Temple's inequality for a well between two plateaus

(a) A particle on the line has H = −d²/dx² + V with V = 8 tanh⁴x − (1/4) tanh x (ħ²/2m = 1). E₀ is its lowest energy. Enclose E₀ from the mean and variance of H in simple states, with a proved bound on the next level.
(b) As in (a), with V = 20 tanh⁴x − (1/4) tanh x.

Bounds are rounded outwards (lower ones down, upper ones up), and energy variances are rounded up. Gaps and percentages come from the rounded numbers as printed.

(a) Put t = tanh x ∈ (−1, 1), so that t′ = 1 − t² and V = 8t⁴ − t/4, which tends to 33/4 on the left and 31/4 on the right.

Let E₁ be the bottom of the rest of the spectrum. The Rosen–Morse potential V₀ = 70t²/9 has levels eₙ = 70/9 − (7/3 − n)² while 7/3 − n > 0, and a continuum from 70/9. Since
  V − V₀ + 17/8 = 8t⁴ − 70t²/9 − t/4 + 17/8 = 8(t² − 1/2)² + (1/8)(t − 1)² + 7t²/72 ≥ 0
min–max gives E₁ ≥ 6 − 17/8 = 31/8.

If E₁ ≥ ρ, then (H − E₀)(H − ρ) ≥ 0, so a state of mean energy η < ρ and variance σ² gives Temple's bounds η − σ²/(ρ − η) ≤ E₀ ≤ η. Take ρ = 31/8.

For ψ = φ = sech²x, (H − 2)ψ = (8t⁴ − 6t² − t/4)φ. Averaging over the normalized φ², (n + 4)⟨tⁿ⁺¹⟩ = n⟨tⁿ⁻¹⟩, so ⟨t⟩ = 0, ⟨t²⟩ = 1/5, ⟨t³⟩ = 0, ⟨t⁴⟩ = 3/35, ⟨t⁵⟩ = 0, ⟨t⁶⟩ = 1/21 and ⟨t⁸⟩ = 1/33. Then
  (ψ, (H − 2)ψ) = ⟨8t⁴ − 6t² − t/4⟩ = 24/35 − 6/5 = −18/35
  ‖(H − 2)ψ‖² = ⟨64t⁸ − 96t⁶ − 4t⁵ + 36t⁴ + 3t³ + t²/16⟩ = 64/33 − 32/7 + 108/35 + 1/80 = 1723/3696
so η = 2 − 18/35 = 52/35 and σ² = 1723/3696 − (18/35)² < 0.202. Thus E₀ ≥ 52/35 − 0.202/(31/8 − 52/35) > 1.401.

So 1.401 ≤ E₀ ≤ 1.486, a gap of 5.6% of the zero-point energy (1.51). Numerically (uncertified) E₀ ≈ 1.4684. On the same scale the lower bound misses it by 4.5%, and the upper by 1.2%. Weinstein's η − σ, which is first order in σ, gives only E₀ ≥ 1.036 for this state.

(b) Put t = tanh x ∈ (−1, 1), so that t′ = 1 − t² and V = 20t⁴ − t/4, which tends to 81/4 on the left and 79/4 on the right.

The Rosen–Morse potential V₀ = 63t²/4 has levels eₙ = 63/4 − (7/2 − n)² while 7/2 − n > 0, and a continuum from 63/4. Since
  V − V₀ + 10/3 = 20t⁴ − 63t²/4 − t/4 + 10/3 = 20(t² − 2/5)² + (1/4)(t − 1/2)² + 17/240 ≥ 0
min–max gives E₁ ≥ 19/2 − 10/3 = 37/6.

Take ρ = 37/6.

For ψ = φ = sech³x, (H − 3)ψ = (20t⁴ − 12t² − t/4)φ. Averaging over the normalized φ², (n + 6)⟨tⁿ⁺¹⟩ = n⟨tⁿ⁻¹⟩, so ⟨t⟩ = 0, ⟨t²⟩ = 1/7, ⟨t³⟩ = 0, ⟨t⁴⟩ = 1/21, ⟨t⁵⟩ = 0, ⟨t⁶⟩ = 5/231 and ⟨t⁸⟩ = 5/429. Then
  (ψ, (H − 3)ψ) = ⟨20t⁴ − 12t² − t/4⟩ = 20/21 − 12/7 = −16/21
  ‖(H − 3)ψ‖² = ⟨400t⁸ − 480t⁶ − 10t⁵ + 144t⁴ + 6t³ + t²/16⟩ = 2000/429 − 800/77 + 48/7 + 1/112 = 54701/48048
so η = 3 − 16/21 = 47/21 and σ² = 54701/48048 − (16/21)² < 0.558. Thus E₀ ≥ 47/21 − 0.558/(37/6 − 47/21) > 2.096.

So 2.096 ≤ E₀ ≤ 2.239, a gap of 6.4% of the zero-point energy (2.24). Numerically (uncertified) E₀ ≈ 2.2111. On the same scale the lower bound misses it by 5.1%, and the upper by 1.2%. Weinstein's η − σ, which is first order in σ, gives only E₀ ≥ 1.491 for this state.